Three proposed lower bounds for three attracting masses, 1, 2 and 2

In the 3D continuum (ħ = 1), three particles with masses 1, 2 and 2 have
H = p₁²/2 + p₂²/4 + p₃²/4 − 2/r₁₂ − 1/r₁₃ − 2/r₂₃.
E is the bottom of the spectrum at zero total momentum, with no exchange symmetry imposed.
Test these claims.
(a) The local energy of exp(−4r₁₂/3 − 2r₁₃/3 − 2r₂₃) is −11/3 − (8/9)·cos θ₁ − (4/3)·cos θ₂ − (2/3)·cos θ₃, with θᵢ the angle at i. A triangle's cosines sum to at most 3/2, at 60°, so E ≥ −11/3 − (8/9 + 4/3 + 2/3)/2.
(b) Give the pairs 3/5, 3/5 and 4/5 of their own relative kinetic energy, which divides their ground states by those numbers: E ≥ −(4/3)/(3/5) − (1/3)/(3/5) − 2/(4/5).
(c) Replace each −g/r by its tangent in r², −3g/(2d) + gr²/(2d³), with g/d³ = 0.4mᵢmⱼ. All six modes then have frequency √2, so E ≥ 3√2 − 1.5·(3.2^(1/3) + 0.8^(1/3) + 6.4^(1/3)).

Final and intermediate bounds are rounded outwards (lower ones down, upper ones up) unless marked otherwise, with their coefficients rounded in the safe direction. Gaps come from the printed bounds.

1. A trial state. Any state's mean energy bounds E from above. Put r₁₂ = x + y, r₁₃ = x + z, r₂₃ = y + z, with volume r₁₂r₁₃r₂₃ dx dy dz. For the weight exp(−αx − βy − γz), let Π = αβγ. In units of 1/Π³, the overlap (the integral of 1) is 2(α + β + γ)(αβ + αγ + βγ) − 4Π, and the integral of 1/r₁₂ is 2α²β² + (α + β + γ)Π. By parts, ψ = e^(−F) has ⟨p²⟩ = ⟨∇²F⟩/2. Take ψ = exp(−3r₁₂/2 − r₁₃ − 5r₂₃/2).
ψ² has (α, β, γ) = (5, 8, 7), Π = 280 and overlap 2·20·131 − 4·280 = 4120. 1/r₁₂ gives 2·40² + 5600 = 8800, 1/r₁₃ gives 2·35² + 5600 = 8050 and 1/r₂₃ gives 2·56² + 5600 = 11872.
Then p₁² gives (3/2)·8800 + 8050 = 21250, p₂² gives (3/2)·8800 + (5/2)·11872 = 42880 and p₃² gives 8050 + (5/2)·11872 = 37730. The kinetic energy is (1/2)·21250 + (1/4)·42880 + (1/4)·37730 = 61555/2 and the net attraction is 2·8800 + 8050 + 2·11872 = 49394.
Multiplying the exponents by λ gives ⟨H⟩ ≤ 7.4703λ² − 11.988λ. At λ ≈ 0.8024, E ≤ −11.988²/(4·7.4703) ≤ −4.809.

2. A bound that holds. Each of these momenta is conjugate to its pair's separation, and is squared using p₁ + p₂ + p₃ = 0:
k₁₂ = 3p₁/4 − p₂/4, k₁₂² = 3p₁²/4 + p₂²/4 − 3p₃²/16
k₁₃ = 2p₁/3 − p₃/3, k₁₃² = 2p₁²/3 − 2p₂²/9 + p₃²/3
k₂₃ = 0.4p₂ − 0.6p₃, k₂₃² = −0.24p₁² + 0.4p₂² + 0.6p₃²
The kinetic energy is at least 0.556k₁₂² + 0.28k₁₃² + 0.433k₂₃², term by term:
p₁²: (3/4)·0.556 + (2/3)·0.28 − 0.24·0.433 ≤ 1/2
p₂²: (1/4)·0.556 − (2/9)·0.28 + 0.4·0.433 ≤ 1/4
p₃²: −(3/16)·0.556 + (1/3)·0.28 + 0.6·0.433 ≤ 1/4
As ak² − g/r ≥ −g²/(4a), E ≥ −(4/0.556 + 1/0.28 + 4/0.433)/4 ≥ −5.001.

3. The claims.
(a) comes to −5.111 (rounded up). That's true, as E ≥ −5.001, but the argument fails. With unequal weights the equilateral triangle isn't the worst: the cosine terms reach ((4/3)·(8/9)/(2/3) + (4/3)·(2/3)/(8/9) + (8/9)·(2/3)/(4/3))/2 ≈ 1.611, not 1.444.
(b) comes to −5.278 (rounded down), and is sound. At zero total momentum the pairs' kinetic energies add up to the total with the weights (mᵢ + mⱼ)/5, which are 3/5, 3/5 and 4/5.
(c) comes to −2.146 (rounded down), and is false: the trial state lies at least 2.663 below it. −1/r is concave in r², so its tangents lie above it, and the number is an upper bound.

Result: −5.001 ≤ E ≤ −4.809. Relative to the trial state's total binding, 4.809, the gaps are 4.0% (shared kinetic energy) and 9.8% (claim (b)).